Cutting a C₂₀H₁₄ dianion with four hexagons into fragments: lower bounds in the Hubbard model

The neutral parent is C₂₀H₁₄, with the SMILES C=CC1=CC=C2C=CC=C3C=C4C=CC(=C)C=C4C1=C23. Its 20 carbons, numbered in that order, have one π orbital each, and the 23 bonds are 1–2–…–16, 17–18–19–20, 3–19, 6–20, 10–20, 12–18 and 15–17. The Hamiltonian is H = −t Σ hᵢⱼ + U Σ nᵢ↑nᵢ↓, where hᵢⱼ = Σσ (c†ᵢσ cⱼσ + h.c.) hops along a bond. Here t = 1 and U = 12, so energies are in units of t.

We bound E₀, the lowest energy of this finite lattice model with 22 π electrons, using interacting pieces of at most six atoms.

Bounds are rounded outwards (lower ones down, upper ones up, after a tiny safety margin that can shift even round values). Gaps and percentages come from the printed numbers.

From above, the best determinant found, with Sᶻ = 1, gives 17.802 and a matrix-product state of bond dimension 300 gives E₀ ≤ 15.156, with a hopping energy of −12.8. For a lower bound, put xᵢ = nᵢ − 1 and qᵢ = xᵢ²/2. Since Σxᵢ = 2, the on-site terms equal 12Σqᵢ + 12, and any multiple μ(Σxᵢ − 2) can be subtracted. If H is cut into pieces, E₀ is at least the sum of their lowest eigenvalues, each taken over all electron numbers N and spins S (Anderson's bound).

Start with the bonds. Each term is shared equally among those of the 23 pieces that contain it. Here μ = 5.4, which leaves a constant of 22.8. Like pieces share a row.

piece | how many | N, S | energy ≥
−h₁₂ + 12q₁ + 6q₂ − 5.4x₁ − 2.7x₂ | 1 | 3, 1/2 | −0.562
−h₂₃ + 6q₂ + 4q₃ − 2.7x₂ − 1.8x₃ | 11 | 3, 1/2 | −0.752
−h₃,₁₉ + 4(q₃ + q₁₉) − 1.8(x₃ + x₁₉) | 6 | 2, 0 | −0.829
−h₄₅ + 6(q₄ + q₅) − 2.7(x₄ + x₅) | 4 | 3, 1/2 | −0.701
−h₁₅,₁₆ + 4q₁₅ + 12q₁₆ − 1.8x₁₅ − 5.4x₁₆ | 1 | 3, 1/2 | −0.620

So E₀ ≥ 22.8 − 0.562 − 11×0.752 − 6×0.829 − 4×0.701 − 0.620 = 5.568. The pieces' ground states disagree: ⟨q₃⟩ is 0.073 in {3, 19} but 0.262 in {3, 4} (the trial state has 0.087). Moving a little of a term to the piece where it contributes the higher energy raises the sum.

The next table tunes the shares, then adds a free-electron piece that spans the whole graph (its minimum is −Σ|one-electron levels|), and then lets overlapping pieces trade terms Sᵢ·Sⱼ, xᵢxⱼ and longer hops that cancel in the sum. Each entry has its own tuned μ. A piece that lies inside a larger one is dropped. A linking piece is a bond that those rings miss, with its neighbours if that makes at most six.

pieces | how many | atoms in each | equal | tuned | free piece | trades | gap/hopping energy | seconds
bonds | 23 | 2 | 6.13 | 6.30 | 6.77 | 6.77 | 66% | 5.7
stars (an atom and its neighbours) | 18 | 3–4 | 11.56 | 12.91 | 12.91 | 12.93 | 17% | 13
connected triples | 34 | 3 | 10.40 | 11.30 | 11.30 | 11.37 | 30% | 21
hexagons with linking pieces | 6 | 4–6 | 12.99 | 13.46 | 13.46 | 13.51 | 13% | 29
connected sets of four | 58 | 4 | 11.04 | 13.10 | 13.10 | 13.23 | 15% | 270
bonds with all their neighbours | 21 | 4–6 | 12.04 | 13.63 | 13.63 | 13.78 | 11% | 140

For the bonds with all their neighbours, the three steps remove 51%, 0% and 5% of the equal shares' gap.

Here is a whole certificate on the hexagons with linking pieces, with the shares from the column “tuned” rounded. Here μ = 4.2, which leaves a constant of 20.4. A piece's slack is its mean in the trial state less its bound.

piece | copies | N, S | energy ≥ | slack
−(h₁₂ + h₂₃) − 0.4h₃₄ − 0.6h₃,₁₉ + 12(q₁ + q₂) + 8q₃ + 2.6(q₄ + q₁₉) − 4.2(x₁ + x₂) − 2.8x₃ − 0.9x₄ − x₁₉ | 1 | 6, 0 | −0.837 | 0.157
−0.6h₃₄ − 0.4(h₃,₁₉ + h₁₉,₂₀) − (h₄₅ + h₅₆) − 0.5h₆,₂₀ + 4q₃ + 9.4q₄ + 12q₅ + 6q₆ + 2.7q₁₉ + 3.6q₂₀ − 1.4x₃ − 3.3x₄ − 4.2x₅ − 2.1x₆ − 0.9x₁₉ − 1.3x₂₀ | 1 | 7, 1/2 | −1.203 | 0.269
−(h₆₇ + h₇₈ + h₈₉ + h₉,₁₀) − 0.5(h₆,₂₀ + h₁₀,₂₀) + 6q₆ + 12(q₇ + q₈ + q₉) + 6.1q₁₀ + 3.5q₂₀ − 2.1x₆ − 4.2(x₇ + x₈ + x₉) − 2.3x₁₀ − 1.2x₂₀ | 1 | 7, 1/2 | −1.466 | 0.317
−(h₁₀,₁₁ + h₁₁,₁₂ + h₁₈,₁₉) − 0.5(h₁₀,₂₀ + h₁₂,₁₈) − 0.6h₁₉,₂₀ + 5.9(q₁₀ + q₁₂) + 12q₁₁ + 6.4q₁₈ + 6.7q₁₉ + 4.9q₂₀ − 1.9(x₁₀ + x₁₂) − 4.2x₁₁ − 2x₁₈ − 2.3x₁₉ − 1.7x₂₀ | 1 | 6, 0 | −1.539 | 0.626
−(h₁₂,₁₃ + h₁₃,₁₄ + h₁₇,₁₈) − 0.5(h₁₂,₁₈ + h₁₄,₁₅) − 0.6h₁₅,₁₇ + 6.1q₁₂ + 12q₁₃ + 9.2q₁₄ + 3.7q₁₅ + 10.1q₁₇ + 5.6q₁₈ − 2.3x₁₂ − 4.2x₁₃ − 3.1x₁₄ − 1.1x₁₅ − 3.4x₁₇ − 2.2x₁₈ | 1 | 7, 1/2 | −1.428 | 0.303
−0.5h₁₄,₁₅ − h₁₅,₁₆ − 0.4h₁₅,₁₇ + 2.8q₁₄ + 8.3q₁₅ + 12q₁₆ + 1.9q₁₇ − 1.1x₁₄ − 3.1x₁₅ − 4.2x₁₆ − 0.8x₁₇ | 1 | 5, 1/2 | −0.549 | 0.107

So E₀ ≥ 20.4 − 0.837 − 1.203 − 1.466 − 1.539 − 1.428 − 0.549 = 13.378. The slacks add up to 1.779, which is this certificate's gap up to rounding, and 35% of that lies in the piece on {10, 11, 12, 18, 19, 20}. The best entry in the table of all the cuts gives 13.78 ≤ E₀ ≤ 15.156.